Two-dimensional He⁺ in a trap and in an electric field of 1000: a lower bound from the local energy, built term by term

An electron moves in the xz plane at distance r from a nucleus of charge 2 fixed at the origin. A harmonic trap of frequency 60 is centred on the origin. An electric field of 1000 is parallel to z. E is the ground-state energy. In atomic units
  H = −∇²/2 + V, with V = −2/r + 1000z + 1800r².
A large variational calculation gives E ≈ −86.8984 (computed). The task is to prove a lower bound without a basis set.

The configurations are |z| ≤ r. The lowest state is unique and has no nodes, so it is a function of r and z. With Δ = ∇²,
  |∇r|² = 1, |∇z|² = 1, ∇r·∇z = z/r, Δr = 1/r, Δz = 0.

The local energy of φ = exp(−S) is
  W = Hφ/φ = V + ΔS/2 − |∇S|²/2.
For any state ψ of this form, integration by parts gives ⟨ψ|H − W|ψ⟩ = ∫|∇ψ − ψ∇φ/φ|²/2 ≥ 0, so E ≥ inf W (Barta's inequality). Here S must be finite inside the region. It may have cusps, but no kink across a line, which would add a delta function to W. W is concave in the coefficients of S, so optimizing them is a convex problem with one constraint for each configuration, and only a few constraints are active. Adding a multiple of f to S changes W at the rate Δf/2 − ∇S·∇f. It can raise the best bound by at most its coefficient times the sum of these rates, weighted by the active constraints' Lagrange multipliers. Limits are for ε → 0⁺. Where W diverges, the constraint is that its leading coefficient is not negative, and the rates are those of that coefficient. The rates use the printed coefficients. Multipliers and optimized values are only computed. The multipliers add up to 1, apart from those where W diverges, and negligible ones are left out. “Proved” means that W ≥ the bound, with its denominators cleared, was verified rigorously for all configurations by Bernstein subdivision. Proved bounds are rounded down, and the gaps and their percentages come from the bounds and E as printed.

Start with S = αr + βz, for which
  W = (α − 4)/(2r) − α²/2 − β²/2 − αβz/r + 1000z + 1800r².
With β = 11 and α = 11, E ≥ −127 is proved, which leaves a gap of 40 to the computed E.
At the optimum, the active constraints are:
  (1) r = 0.3, z = −0.3 (along −z): W = −α²/2 + αβ − β²/2 + 5α/3 − 434/3, multiplier 0.96
  (2) r = 0.06, z = 0.06 (along +z): W = −α²/2 − αβ − β²/2 + 25α/3 + 2486/75, multiplier 0.04
Constraint (1) lies on r = ℓ, z = −ℓ for some ℓ, where
  W = (α − 4)/(2ℓ) − (α − β)²/2 − 1000ℓ + 1800ℓ².

Each new term comes from a scan of simple ones, with constants sized from the variational wave function. Every candidate in turn is added, with all the coefficients roughly optimized, and one is picked by how much of the gap it closes, with a penalty for a long Δf. The other candidates shown are sampled afterwards, favouring those that gain, but leaving out any that beat it or nearly tie. Pairs of the candidates shown are tried too, though some may be skipped. A pair is kept only if it looks clearly better than those tried that include the term picked and have no tiny coefficient. The search also tries dropping a term that it added earlier, or changing any constant in it. These tries are reported only when they are adopted.

Round 1. About 50 candidates are tried for a term γf, including these:
  f = z³/(1 + r), Δf = 6z/(1 + r) − 7z³/(r(1 + r)²) + 2z³/(1 + r)³.
  f = ln(0.02 + r + z), Δf = 1/(r(0.02 + r + z)) − 2/(0.02 + r + z)² − 2z/(r(0.02 + r + z)²).
  f = r², Δf = 4.
  f = z²/(0.03 + r²), Δf = 2/(0.03 + r²) − 12z²/(0.03 + r²)² + 8r²z²/(0.03 + r²)³.
Two more from the sample are left out, because their weighted sums of rates are unreliable.
With all the coefficients optimized again:
  f | rates at (1), (2) | weighted sum | best γ | bound
  z³/(1 + r) | −0.52, −0.061 | −0.50 | −30 | −117
  ln(0.02 + r + z) | 83, −360 | 65 | 0.075 | −122
  r² | 2, −0.64 | 1.9 | 20 | −102
  z²/(0.03 + r²) | −10, −58 | −12 | −3.1 | −106
Keep r², so that S = αr + βz + γr².
With γ = 20, β = 13.3 and α = 4.2, E ≥ −102.3 is proved, which leaves a gap of 15.
At the optimum, the active constraints are:
  (1) r = 0.317, z = −0.317 (along −z): multiplier 0.83
  (2) r = 0.018, z = 0.018 (along +z): multiplier 0.17
Constraint (2) lies on r = ℓ, z = ℓ for some ℓ, where
  W = (α − 4)/(2ℓ) + 2γ + 1000ℓ + 1800ℓ² − (α + β + 2γℓ)²/2.

Round 2. About 50 candidates are tried for a term δf, including these:
  f = z²/(0.3 + r)², Δf = 2/(0.3 + r)² − 10z²/(r(0.3 + r)³) + 6z²/(0.3 + r)⁴.
  f = ln(2 + r − z), Δf = 1/(r(2 + r − z)) − 2/(2 + r − z)² + 2z/(r(2 + r − z)²).
  f = ln(0.03 + z²), Δf = 2/(0.03 + z²) − 4z²/(0.03 + z²)².
  f = ln(0.1 + z²), Δf = 2/(0.1 + z²) − 4z²/(0.1 + z²)².
  f = ln(0.2 + r − z), Δf = 1/(r(0.2 + r − z)) − 2/(0.2 + r − z)² + 2z/(r(0.2 + r − z)²).
With all the coefficients optimized again:
  f | rates at (1), (2) | weighted sum | best δ | bound
  z²/(0.3 + r)² | −4.9, 1.1 | −3.9 | −2.2 | −95.1
  ln(2 + r − z) | −2.4, 14 | 0.39 | 25 | −94.8
  ln(0.03 + z²) | −22, 11 | −16 | −0.76 | −93.3
  ln(0.1 + z²) | −11, 3.4 | −8.6 | −1.1 | −93.6
  ln(0.2 + r − z) | −9.6, 140 | 16 | 0.99 | −89.3
Keep ln(0.2 + r − z), so that S = αr + βz + γr² + δ ln(0.2 + r − z).
With δ = 1, γ = 30, β = 17.5 and α = −1, E ≥ −89.4 is proved, which leaves a gap of 2.5.
At the optimum, the active constraints are:
  (1) r = 0.286, z = −0.286 (along −z): multiplier 0.95
  (2) r = 0.43, z = 0.11 (at 75° to +z): multiplier 0.05
  (3) r = ε, z = ε (at the origin, along +z): εW → α/2 + 5δ/2 − 2, multiplier 1.9

Round 3. About 45 candidates are tried for a term ηf, including these:
  f = z³/(1 + r)³, Δf = 6z/(1 + r)³ − 21z³/(r(1 + r)⁴) + 12z³/(1 + r)⁵.
  f = 1/(0.05 + r + z), Δf = −1/(r(0.05 + r + z)²) + 4/(0.05 + r + z)³ + 4z/(r(0.05 + r + z)³).
  f = 1/(0.02 + r + z), Δf = −1/(r(0.02 + r + z)²) + 4/(0.02 + r + z)³ + 4z/(r(0.02 + r + z)³).
  f = z/(0.3 + r²), Δf = 8r²z/(0.3 + r²)³ − 8z/(0.3 + r²)².
With all the coefficients optimized again:
  f | rates at (1), (2), (3) | weighted sum | best η | bound
  z³/(1 + r)³ | −0.017, −0.14, 0 | −0.023 | −13 | −89.16
  1/(0.05 + r + z) | −700, 160, −200 | −1000 | −0.00011 | −89.27
  1/(0.02 + r + z) | −4400, 180, −1300 | −6600 | −0.000018 | −89.28
  z/(0.3 + r²) | 8.0, −35, 0 | 5.9 | 0.68 | −87.57
Keep z/(0.3 + r²), so that S = αr + βz + γr² + δ ln(0.2 + r − z) + ηz/(0.3 + r²).
With η = 0.7, δ = 1.16, γ = 29.5, β = 15.94 and α = −1.79, E ≥ −87.6 is proved, which leaves a gap of 0.70.
At the optimum, the active constraints are:
  (1) r = 0.237, z = −0.215 (at 155° to +z): multiplier 0.77
  (2) r = 0.44, z = −0.44 (along −z): multiplier 0.23
  (3) r = ε, z = ε (at the origin, along +z): εW → α/2 + 5δ/2 − 2, multiplier 0.7

Round 4. Try other constants in the term ln(0.2 + r − z), written as ln(k + r − z):
  k = 0.03: −89.83
  k = 0.1: −87.18
  k = 0.5: −88.18
Keep k = 0.1, so that S = αr + βz + γr² + δ ln(0.1 + r − z) + ηz/(0.3 + r²).
With η = 0.3, δ = 0.5, γ = 29.74, β = 16.301 and α = −0.693, E ≥ −87.19 is proved, which leaves a gap of 0.29.
The search went further, but those steps are left out, as each gained little or was not proved.

In all, S = −0.693r + 16.301z + 29.74r² + 0.5 ln(0.1 + r − z) + 0.3z/(0.3 + r²)
gives E ≥ −87.19. The gap is 0.73% of the first one. Optimized, all the terms give −87.18, and leaving out one that was added earlier would give:
  without r²: −99.4
  without ln(0.1 + r − z): −100.4